A quantum Hall bilayer at total filling 2/3 of the n = 1 Landau level, with bare Coulomb repulsion

Spin-polarized electrons, half in each of two infinite planes, are confined to the n = 1 Landau level, at total filling ν = 2/3, with no tunnelling. Lengths are in magnetic lengths ℓ, and energies in e²/ℓ. The pair potential is v(r) = 1/r, with transform v̂(k) = 2π/k. The level's form factor is F = 1 − (1/2)x, with x = k². Between the layers it is v_o = v(√(r² + d²)), for separations d = 0.3, 0.8 and 2. We bound ε, the least interaction energy per particle less the uniform mean field, in this projected model.

Bounds are rounded outwards: lower ones and their terms down, and upper ones (the trial states' energies) up. Gaps and percentages come from the printed numbers.

A particle has on average aₘ ≥ 0 partners of relative angular momentum m in its own layer, and bₘ ≥ 0 in the other. The guiding centres Rⱼ have three nonnegative structure factors s = ⟨|Σⱼσⱼ exp(ik·Rⱼ)|²⟩/N, averaged over angles. In s₊, σ = 1 and the mean density's peak is removed; in s₋, σ = ±1 by layer; and in sₓ, σ flips the layer. With [f] = ∫s f exp(−x/2) dx, x = k² and Laguerre's Lₘ(x),

aₘ = 2/3 − 2(−1)ᵐ + ([Lₘ]₊ + [Lₘ]₋)/2, bₘ = 2/3 + ([Lₘ]₊ − [Lₘ]₋)/2, [Lₘ]ₓ = (−1)ᵐ(2 − bₘ).

The last relation holds because swapping a pair's labels is, by the statistics, swapping its positions. Likewise aₘ = 0 for even m. With U_± = F²(v̂ ± v̂_o)/(8π), ε = ε₀ + ([U₊]₊ + [U₋]₋)/2, where ε₀ = −½∫(U₊ + U₋) exp(−x/2) dx = −0.47000, rounded down. Since s ≥ 0, any W ≤ U has [W] ≤ [U], and any Y ≥ 0 has [Y] ≥ 0. A certificate is a W whose moment the constraints bound from below. Interval arithmetic proves each inequality for all x > 0.

d = 0.3.
W₊ = 0.0655L₀ + 0.001L₁ + 0.0635L₂ + 0.0075L₃ = 0.1375 − 0.1505x + 0.086x²/2 − 0.0075x³/6 ≤ U₊
W₋ = 0.0275L₀ + 0.001L₁ + 0.0265L₂ + 0.0015L₃ = 0.0565 − 0.0585x + 0.031x²/2 − 0.0015x³/6 ≤ U₋
Y = 0.001L₀ ≥ 0

x | 0.5 | 1 | 2.1 | 2.7 | 4 | 8.4 | 12.7
U₊ | 0.3597 | 0.1088 | 0.0007 | 0.0300 | 0.1936 | 1.254 | 2.697
W₊ | 0.0728 | 0.0288 | −0.0005 | 0.0200 | 0.1435 | 1.167 | 2.601
U₋ | 0.0380 | 0.0162 | 0.0002 | 0.0073 | 0.0564 | 0.5130 | 1.319
W₋ | 0.0311 | 0.0133 | −0.0003 | 0.0066 | 0.0545 | 0.5106 | 1.301
Y | 0.0010 | 0.0010 | 0.0010 | 0.0010 | 0.0010 | 0.0010 | 0.0010

So [W₊]₊ + [W₋]₋ − [Y]ₓ = 0.342 − 0.275ν + 0.039b₀ + 0.002a₁ + 0.037b₂ + 0.009a₃ + 0.006b₃, and ε ≥ −0.47000 + 0.07933 = −0.39067.

d = 0.8.
W₊ = 0.0498L₀ + 0.0485L₂ + 0.00485L₃ = 0.10315 − 0.11155x + 0.06305x²/2 − 0.00485x³/6 ≤ U₊
W₋ = 0.0432L₀ + 0.0428L₂ + 0.00475L₃ = 0.09075 − 0.09985x + 0.05705x²/2 − 0.00475x³/6 ≤ U₋
Y = 0.0001L₀ ≥ 0

x | 0.5 | 1 | 2.1 | 2.5 | 4 | 8 | 12.7
U₊ | 0.3118 | 0.0906 | 0.0006 | 0.0127 | 0.1502 | 0.8783 | 2.124
W₊ | 0.0552 | 0.0223 | 0.0004 | 0.0087 | 0.1096 | 0.8145 | 2.115
U₋ | 0.0859 | 0.0344 | 0.0003 | 0.0071 | 0.0998 | 0.7127 | 1.892
W₋ | 0.0479 | 0.0186 | −0.0005 | 0.0070 | 0.0971 | 0.7122 | 1.802
Y | 0.0001 | 0.0001 | 0.0001 | 0.0001 | 0.0001 | 0.0001 | 0.0001

So [W₊]₊ + [W₋]₋ − [Y]ₓ = 0.3492 − 0.2063ν + 0.0067b₀ + 0.0057b₂ + 0.0096a₃ + 0.0001b₃, and ε ≥ −0.4700 + 0.1058 = −0.3642.

d = 2.
W₊ = 0.049L₀ + 0.048L₂ + 0.0065L₃ = 0.1035 − 0.1155x + 0.0675x²/2 − 0.0065x³/6 ≤ U₊
W₋ = W₊ ≤ U₋
Y = 0.001L₀ ≥ 0

x | 0.5 | 1 | 2.2 | 2.3 | 4 | 8.7 | 9.3 | 15
U₊ | 0.2472 | 0.0710 | 0.0018 | 0.0039 | 0.1273 | 0.9538 | 1.095 | 2.728
W₊ | 0.0541 | 0.0207 | 0.0012 | 0.0032 | 0.1122 | 0.9398 | 1.077 | 2.309
U₋ | 0.1505 | 0.0540 | 0.0016 | 0.0035 | 0.1227 | 0.9486 | 1.090 | 2.726
Y | 0.0010 | 0.0010 | 0.0010 | 0.0010 | 0.0010 | 0.0010 | 0.0010 | 0.0010

So [W₊]₊ + [W₋]₋ − [Y]ₓ = 0.36 − 0.207ν + 0.001b₀ + 0.013a₃, and ε ≥ −0.47000 + 0.11100 = −0.35900.

Upper bounds come from Hartree–Fock states. In a coherent one every electron is in the layers' even superposition, and in a staggered one each layer has its own shifted copy of the pattern.

State | d = 0.3 | d = 0.8 | d = 2
coherent uniform occupation | −0.2761 | −0.244 | −0.2140
coherent stripes | −0.3486 (period 5.1) | −0.313 (period 5.1) | −0.2748 (period 5.2)
coherent triangular Wigner crystal | −0.3549 (of holes) | −0.319 (of holes) | −0.2800 (of holes)
coherent triangular crystal of 2-particle bubbles | −0.3530 (of holes) | −0.318 (of holes) | −0.2787 (of holes)
coherent triangular crystal of 3-particle bubbles | −0.3378 (of holes) | −0.304 (of holes) | −0.2687 (of holes)
staggered stripes | −0.3387 (period 10.4) | −0.307 (period 6.3) | −0.3042 (period 5.2)
staggered triangular Wigner crystal | −0.3165 | −0.316 | −0.3164
staggered square Wigner crystal | −0.3137 | −0.315 | −0.3164
staggered square crystal of 2-particle bubbles | −0.3279 | −0.319 | −0.3108

Optimized lower bounds follow, first from the pair constraints up to a given m, and last with one group of them left out.

Constraints | d = 0.3 | d = 0.8 | d = 2 | Time
s ≥ 0 alone | −0.4700 | −0.470 | −0.4700 | –
m ≤ 1 | −0.4700 | −0.470 | −0.4700 | 0.09 s
m ≤ 3 | −0.3874 | −0.364 | −0.3564 | 0.2 s
m ≤ 5 | −0.3873 | −0.364 | −0.3559 | 0.2 s
m ≤ 7 | −0.3866 | −0.363 | −0.3554 | 0.2 s
m ≤ 11 | −0.3858 | −0.363 | −0.3552 | 0.4 s
m ≤ 15 | −0.3856 | −0.363 | −0.3550 | 0.5 s
m ≤ 19 | −0.3856 | −0.363 | −0.3549 | 0.7 s
m ≤ 19 without the statistics' zeros | −0.3870 | −0.363 | −0.3553 | –
m ≤ 18 without aₘ ≥ 0 | −0.3866 | −0.368 | −0.3639 | –
m ≤ 19 without bₘ ≥ 0 | −0.4033 | −0.367 | −0.3551 | –
m ≤ 19 without sₓ ≥ 0 | −0.3860 | −0.363 | −0.3549 | –

With gaps relative to the best trial energy:
At d = 0.3, −0.3856 ≤ ε ≤ −0.3549 (8.7%).
At d = 0.8, −0.363 ≤ ε ≤ −0.319 (14%).
At d = 2, −0.3549 ≤ ε ≤ −0.3164 (12%).

The first amplitudes at the relaxations' optima are uncertified, and 0 means under 0.0005.

m | 0 | 1 | 2 | 3 | 4 | 5 | 6 | 7
pseudopotential Vₘ in a layer | 0.609 | 0.415 | 0.450 | 0.315 | 0.264 | 0.232 | 0.210 | 0.194
d = 0.3, Vₘ across | 0.542 | 0.406 | 0.392 | 0.309 | 0.261 | 0.231 | 0.209 | 0.193
d = 0.3, aₘ | 0 | 0.53 | 0 | 0 | 0 | 2.63 | 0 | 1.79
d = 0.3, bₘ | 0 | 1.86 | 0 | 0.19 | 2.81 | 0 | 0 | 0
d = 0.8, Vₘ across | 0.456 | 0.372 | 0.335 | 0.287 | 0.251 | 0.225 | 0.205 | 0.190
d = 0.8, aₘ | 0 | 0.15 | 0 | 0 | 0 | 4.98 | 0 | 1.11
d = 0.8, bₘ | 0 | 2.17 | 0 | 1.06 | 0.46 | 0 | 0 | 0
d = 2, Vₘ across | 0.323 | 0.287 | 0.260 | 0.237 | 0.217 | 0.201 | 0.187 | 0.176
d = 2, aₘ | 0 | 0.13 | 0 | 0 | 0 | 5.03 | 0 | 1.30
d = 2, bₘ | 0 | 2.07 | 0 | 1.30 | 0.44 | 0 | 0 | 0